TM gap above band 2 of a hexagonal photonic crystal of round rods, with plane group p6mm

Light in the plane of an infinite crystal obeys −∇²E = (2πν)² εE, for the field perpendicular to the plane, where ν is 1 over the vacuum wavelength. The cell is spanned by two unit vectors 120° apart. With centres in fractional coordinates, ε = 16 in discs of radius 0.15 centred at (1/3, 2/3) and (2/3, 1/3); and ε = 1 elsewhere. Bound max ν₂(k) and min ν₃(k) over the Brillouin zone.

Bounds, including that on |k|, are rounded outwards (lower ones down, upper ones up). So are the percentages that bound gap/midgap, which come from the printed bounds on ν.

Wave vectors are listed in the reciprocal basis, so exp(2πi G·r) is periodic for integers G = (h, j), and |G|² = (4/3)[h² + hj + j²]. The discs fill f = 2×π×0.15²/(√3/2) ≈ 0.16324 of the cell. So ε has mean 3.449 and Fourier coefficients 15 × f F S, where F = 2J₁(x)/x at x = 2π|G| × radius, and S is the mean of exp(−2πi G·r) over the centres. These are the first few, with each entry calculated from unrounded values:

G | G² | x | F | S | coefficient
(1, 0) | 4/3 | 1.09 | 0.859 | −0.5 | −1.052
(1, 1) | 4 | 1.88 | 0.617 | 1 | 1.511
(2, 0) | 16/3 | 2.18 | 0.514 | −0.5 | −0.629
(2, 1) | 28/3 | 2.88 | 0.266 | −0.5 | −0.325
(3, 0) | 12 | 3.26 | 0.144 | 1 | 0.353
(2, 2) | 16 | 3.77 | 0.013 | 1 | 0.033
(3, 1) | 52/3 | 3.92 | −0.019 | −0.5 | 0.023

Write [g] for a function's matrix in the kept plane waves. Ritz's method, with [ε], gives upper bounds. By Cauchy–Schwarz, multiplication by a positive g is at least the operator that is [1/g]⁻¹ on those waves and 0 on the rest. Apply that to g = c − ε, with a constant c > 16. The omitted waves then decouple and see ε = c. So replacing [ε] by c − [1/g]⁻¹ gives lower bounds, so long as each omitted wave has |k + G|² ≥ cν².

For example, at k = (1/2, 0) keep the two waves with |k + G|² = 1/3, the next having 1. The better standing wave puts 0.1632 + 0.0701 of its square in the discs, so ν₁² ≤ (1/3)/(0.2333×16 + 0.7667×1), or ν₁ ≤ 0.273. For ν = 0.204, c ≈ 24.03, and the replacement's larger eigenvalue is c − 1/(0.2333×0.12453 + 0.7667×0.043422) ≈ 7.990, at most |k|²/ν² ≈ 8.010. So ν₁ ≥ 0.204 there.

Symmetry and time reversal leave 1/12 of the zone, a triangle with corners Γ = (0, 0), M = (1/2, 0) and K = (1/3, 1/3). There |k| ≤ 0.667, so c = (least omitted |G| − 0.667)²/0.65², rounded down, serves up to ν = 0.65. Where a coarse search puts the edges:

waves | next G² | c | ν₂ at Γ | ν₃ at K | time
13 | 16/3 | 6.38 | ≤ 0.381, no lower bound | ≤ 0.547, no lower bound | 4 ms
43 | 52/3 | 28.9 | [0.350, 0.362] | [0.484, 0.515] | 9 ms
121 | 48 | 92.7 | [0.3593, 0.3609] | [0.5062, 0.5104] | 29 ms
349 | 388/3 | 271 | [0.36043, 0.36075] | [0.50896, 0.50966] | 0.3 s

With 349 waves, the symmetry points and corners have:

k | vacuum ν² | ν₂ | ν₃
Γ | 0, 4/3 (×6) | [0.360, 0.361] | [0.602, 0.604]
M | 1/3 (×2), 1 (×2) | [0.295, 0.296] | [0.545, 0.546]
K | 4/9 (×3) | [0.282, 0.283] | [0.508, 0.510]

The quadratic form is convex in k. So on a triangle, the top Ritz value in the centre's two lowest states is greatest at a corner, and bounds ν₂ from above. Five triangles give ν₂ ≤ 0.3643:

corners | its ν there
Γ, (1/8, 0), (1/12, 1/12) | 0.3643, 0.3572, 0.3565
(1/12, 1/12), (1/4, 0), (1/6, 1/6) | 0.3578, 0.3456, 0.3398
(1/8, 0), (1/4, 0), (1/12, 1/12) | 0.3572, 0.3457, 0.3565
(1/6, 1/6), M, K | 0.3497, 0.3079, 0.3043
(1/4, 0), M, (1/6, 1/6) | 0.3463, 0.3051, 0.3458

For ν₃, take the lower-bound form, replace it by its tangent in k at the centre, and add a large penalty, of rank two, on its own two lowest states there. The least eigenvalue is then at most ν₃², and concave in k, so it's least at a corner. Five triangles give ν₃ ≥ 0.4935:

corners | its ν there
Γ, M, (1/6, 1/6) | 0.5777, 0.4935, 0.5557
(1/6, 1/6), (1/3, 1/12), (1/4, 1/4) | 0.5569, 0.5426, 0.5199
(1/4, 1/4), (1/3, 1/12), K | 0.5226, 0.5375, 0.4943
(1/3, 1/12), (5/12, 1/6), K | 0.5369, 0.5217, 0.4939
(1/3, 1/12), M, (5/12, 1/6) | 0.5422, 0.5414, 0.5191

Now bisect the worst cell repeatedly, each half keeping its parent's bound if that is better.

triangles | max ν₂ ≤ | min ν₃ ≥ | gap/midgap ≥ | time
1 + 1 | 0.4120 | 0.4557 | 10.0% | 0.1 s
5 + 5 | 0.3643 | 0.4935 | 30.1% | 0.6 s
20 + 20 | 0.3608 | 0.5088 | 34.0% | 2.5 s
20 + 80 | 0.3608 | 0.5089 | 34.0% | 8.5 s

So 0.3608 < ν < 0.5089 has no TM mode. Conversely ν₂ ≥ 0.36043 at Γ and ν₃ ≤ 0.50966 at K, which encloses both edges and limits the ratio to 34.4%. Before rounding, the cutoff's uncertainty in those two levels makes up nearly all of the enclosures' combined width. Those two Ritz states hold 97% and 62% of their electric energy where ε = 16.

TE modes fill this gap: band 1 runs from 0 at Γ to above 0.513 at K.

With 151 waves and other sizes:

radius | max ν₂ | min ν₃
0.12 | [0.403, 0.407] | [0.586, 0.591]
0.14 | [0.371, 0.374] | [0.532, 0.538]
0.16 | [0.347, 0.350] | [0.479, 0.484]
0.18 | [0.330, 0.332] | [0.430, 0.435]

Raising ε anywhere lowers every frequency, so 0.407 < ν < 0.43 stays free of TM modes even if each radius errs independently by up to 0.03.